Moment hierarchy for the spin-3/2 Heisenberg model on a modulated face-centred cubic lattice, J = (1, 1, 0.5, 0.6)

Spins 3/2 sit on an infinite face-centred cubic lattice with a periodic pattern of couplings. Its 3D cell has two sites (A1, A2), and A2(−1,0,0) is A2 shifted by (−1,0,0) cells. Each cell's twelve bonds form four symmetry classes:
class 1, J₁ = 1: A1–A2, A1–A2(−1,0,0), A1–A2(0,−1,0), A1–A2(−1,−1,0) (making sheets)
class 2, J₂ = 1: A1–A1(0,1,0), A2–A2(1,0,0) (making chains)
class 3, J₃ = 0.5: A1–A2(0,0,−1), A1–A2(−1,0,−1), A1–A2(0,−1,−1), A1–A2(−1,−1,−1) (making sheets)
class 4, J₄ = 0.6: A1–A1(1,0,0), A2–A2(0,1,0) (making chains)
H = Σ J Sᵢ·Sⱼ counts each bond once, with ħ = 1. Bound the ground-state energy per site, e.

Bounds and proved ranges are rounded outwards (lower ends down, upper ends up), and a tiny safety margin can shift even round values. Gaps and percentages come from the printed numbers.

Let c₁, c₂, c₃, c₄ be the means of ⟨S·S⟩ over each class. Then e = 2c₁ + c₂ + c₃ + 0.6 c₄. Adding angular momenta shows 2c₂ + 2c₄ ≥ −21/2 on a four-arm star (A1, A1(1,0,0), A1(−1,0,0), A1(0,1,0), A1(0,−1,0)), 4c₃ + 2c₄ ≥ −15/2 on a tetrahedron (A1, A1(1,0,0), A2(0,0,−1), A2(0,−1,−1)), 4c₁ + 2c₂ ≥ −15/2 on a tetrahedron (A1, A2, A1(0,1,0), A2(−1,0,0)) and 4c₁ + 2c₄ ≥ −15/2 on a tetrahedron (A1, A2, A1(1,0,0), A2(0,−1,0)). Multiplying by 0.025, 0.25, 0.475 and 0.025 and summing gives e ≥ −5.8875.

Any state bounds e from above. These repeat a unit along the given cell vectors, perhaps with commuting or disjoint gates on top, so that interval arithmetic can evaluate them on the infinite lattice.
optimized unit | repeated by | e ≤
four unentangled spins | (1,1,0) (1,0,−1) (1,−1,0) | −3.6 + 10⁻⁶
four spins with 24 commuting gates exp(−iθSᶻSᶻ), one a bond, in local axes | (1,1,0) (1,0,−1) (1,−1,0) | −4.0283
one 8-site cluster | (2,0,0) (0,2,0) (0,0,1) | −3.8908
one 8-site cluster joined by four 2-site gates | (1,1,0) (1,−1,1) (1,−1,−1) | −4.0083

The matrix ⟨P†Q⟩ over any list of operators is positive semidefinite in every state. A ground state averaged over symmetries keeps its energy, so entries can be equated under translations and 8 point operations, and many vanish or coincide by spin symmetries and time reversal. Optimizing over the remaining entries, or moments, is a semidefinite program, whose dual certificate is verified in interval arithmetic. The list is centred on A1, with 1 included, and reach is the sum of an operator's sites' distances from the centre, in bonds. For example, with A1, A2, A1(0,1,0) as sites 0 to 2, the matrix's real part, summed over components, includes
P \ Q | S₀ | S₁ | S₂ | iS₀×S₁ | iS₀×S₂
S₀ | 15/4 | c₁ | c₂ | −c₁ | −c₂
S₁ | c₁ | 15/4 | c₁ | c₁ | 0
S₂ | c₂ | c₁ | 15/4 | 0 | c₂
iS₀×S₁ | −c₁ | c₁ | 0 | 225/16 − c₁ − ⟨(S₀·S₁)²⟩ | (15/4)c₁ − Re⟨(S₀·S₁)(S₀·S₂)⟩
iS₀×S₂ | −c₂ | 0 | c₂ | (15/4)c₁ − Re⟨(S₀·S₁)(S₀·S₂)⟩ | 225/16 − c₂ − ⟨(S₀·S₂)²⟩

rung | operators added (how many) | moments | e ≥ | relative gap to −4.0283 | uncertified c₁, c₂, c₃, c₄ | seconds
1 | Sᵢ to reach 1 (13) | 13 | −6.0001 | 49% | 0.00, −3.75, 0.00, −3.75 | <0.1
2 | Sᵢ to reach 3 (147) | 155 | −6.0001 | 49% | 0.00, −3.75, 0.00, −3.75 | 0.2
3 | Sᵢ·Sⱼ on bonds to reach 2 (36) | 277 | −6.0001 | 49% | 0.00, −3.75, 0.00, −3.75 | 0.3
4 | Sᵢ×Sⱼ on bonds to reach 3 (120) | 1161 | −4.4247 | 9.8% | −0.48, −1.96, −0.41, −1.80 | 3
5 | rank-2 SᵢSⱼ on bonds to reach 2 (36) | 1161 | −4.4247 | 9.8% | −0.48, −1.96, −0.41, −1.80 | 3
6 | Sᵢ×Sⱼ on bonds to reach 4 (216) | 2091 | −4.4219 | 9.8% | −0.48, −1.97, −0.41, −1.80 | 12
Rank 2 is the symmetric traceless part of the tensor product. The levels of a two-arm star require 2c₄ ≥ −6, but rungs 1, 2 and 3 have −7.50, −7.50 and −7.50. Rung 4 has −3.60.

Starting from rung 5's −4.4247, each group of operators is either dropped or extended by one shell, and the extensions' gains were used to choose rung 6:
operators | e ≥ if dropped | next reach (how many) | moments | e ≥ if extended
Sᵢ | −5.8681 | not run | – | –
Sᵢ·Sⱼ on bonds | −5.2516 | 3 (120) | 1528 | −4.4247
Sᵢ×Sⱼ on bonds | −6.0001 | 4 (216) | 2091 | −4.4219
rank-2 SᵢSⱼ on bonds | −4.4247 | 3 (120) | 1528 | −4.4247
Dropping Sᵢ×Sⱼ on bonds costs most, 1.5754 or 397% of that rung's gap. Of the extensions that were run, that of Sᵢ×Sⱼ on bonds gains most, 0.0028 or 0.71% of that rung's gap.

Rung 6 raises the −5.8875 worked out above to −4.4219, with a separate certificate that isn't printed. So −4.4219 ≤ e ≤ −4.0283, which is 0.4283 to 0.8219 below the unentangled state's −3.6. Minimizing and maximizing a mean under rung 5 and e ≤ −4.0283 bounds it too.
symmetry-averaged mean | rung 6, uncertified | best trial state | proved range
c₁ | −0.479 | −0.107 | −2.155 to 0.058
c₂ | −1.974 | −2.431 | −2.844 to 1.378
c₃ | −0.407 | −0.050 | not run
c₄ | −1.804 | −2.221 | −2.730 to 1.397
S·S on A1–A1(0,0,1) (2 steps) | 0.668 | not run | ≥ −2.795
S·S on A1–A1(1,1,0) (2 steps) | 2.273 | not run | ≥ −0.255 (valid, but the solve stopped short)
S·S on A1–A2(0,0,1) (3 steps) | −0.374 | not run | −1.941 to 0.575
S·S on A1–A2(1,1,0) (3 steps) | −0.490 | not run | not run

At other values of J₃, rung 5 and a state with commuting gates, its repeating unit and angles chosen afresh for each row, give these bounds, beside the rung's uncertified means:
J₃ | e ≥ | e ≤ | relative gap | c₁ | c₂ | c₃ | c₄ | S·S on A1–A1(0,0,1)
−0.1 | −4.2821 | −4.0060 | 6.9% | −0.19 | −2.52 | 0.06 | −2.29 | −0.10
0.1 | −4.2822 | −4.0061 | 6.9% | −0.19 | −2.52 | −0.06 | −2.29 | 0.10
0.3 | −4.3231 | −4.0131 | 7.7% | −0.25 | −2.41 | −0.15 | −2.20 | 0.25
0.7 | −4.8285 | −4.4907 | 7.5% | −1.92 | 0.97 | −1.83 | 1.00 | 1.97
0.9 | −5.6728 | −5.4128 | 4.8% | −2.29 | 1.85 | −2.26 | 1.85 | 2.23
1.3 | −7.5446 | −7.2933 | 3.4% | −2.32 | 2.06 | −2.39 | 2.06 | 2.24